The saturation field of a spin-½ Heisenberg strip with two sites, one triangle and five squares per cell

Each cell n ∈ ℤ has spins aₙ and bₙ of length ½ (ħ = 1), and

H = H₀ − h Sᶻ_total, with H₀ = Σₙ [aₙ·aₙ₊₁ + aₙ·bₙ₊₁ + bₙ·aₙ₊₂ + aₙ·aₙ₊₂ + bₙ·bₙ₊₂].

Bracket h_sat, the least h at which the polarized state is a ground state.

Upper bounds are rounded up.

The polarized state has ⟨H₀⟩ = 1.25 per cell. A magnon (one spin lowered by a step) of momentum k costs an eigenvalue of h + T, where the Hermitian matrix T has

T_aa = −3 + cos k + cos 2k, T_bb = −2 + cos 2k, T_ab = 0.5 (e^(ik) + e^(−2ik)).

With u = cos k, det(h + T) = h² + 4u²h + uh − 7h + 4u⁴ − 14u² − 1.5u + 11.5. This is h(h − 2) at k = 0 and (h − 3)(h − 1) at k = π. Over all k, the largest root in h occurs at k ≈ 0.597π. Below it a magnon lowers the energy, so h_sat ≥ h₁ ≈ 4.6182596.

For each spin let ν = ½ − Sᶻ and β = S⁺. Then, summing the quadratic form over sites, H = const + β†(h + T)β + V, with

V = Σₙ [ν(aₙ)ν(aₙ₊₁) + ν(aₙ)ν(bₙ₊₁) + ν(bₙ)ν(aₙ₊₂) + ν(aₙ)ν(aₙ₊₂) + ν(bₙ)ν(bₙ₊₂)].

Every part is nonnegative at h₁, so h_sat = h₁ exactly.

For comparison, H is the sum of the translates of

K = (1/2) (a₁·a₂ + a₂·a₃ + a₁·b₂ + a₂·b₃) + b₁·a₃ + a₁·a₃ + b₁·b₃ − h[(1/3) (aᶻ₁ + aᶻ₂ + aᶻ₃ + bᶻ₁ + bᶻ₂ + bᶻ₃)],

whose polarized state lies below all its states with 1, 2, 3 and 4 magnons beyond h ≈ 5.7601, 4.430, 3.216 and 2.215 respectively (no larger number needs more than the highest of these), so h_sat ≤ 5.761. Adding to K the best terms that cancel between translates gives 4.61826.

With coupling g on bₙ·bₙ₊₂, the cluster a₁…b₄ confirms each h₁ as h_sat to 0.00001:

g | h₁ | reached at
−1 | 4.2953 | k ≈ 0.599π
0.25 | 4.4227 | k ≈ 0.603π
0.5 | 4.4707 | k ≈ 0.602π
1.5 | 4.9005 | k ≈ 0.579π
2 | 5.4457 | k ≈ 0.547π
3 | 7.1692 | k ≈ 0.514π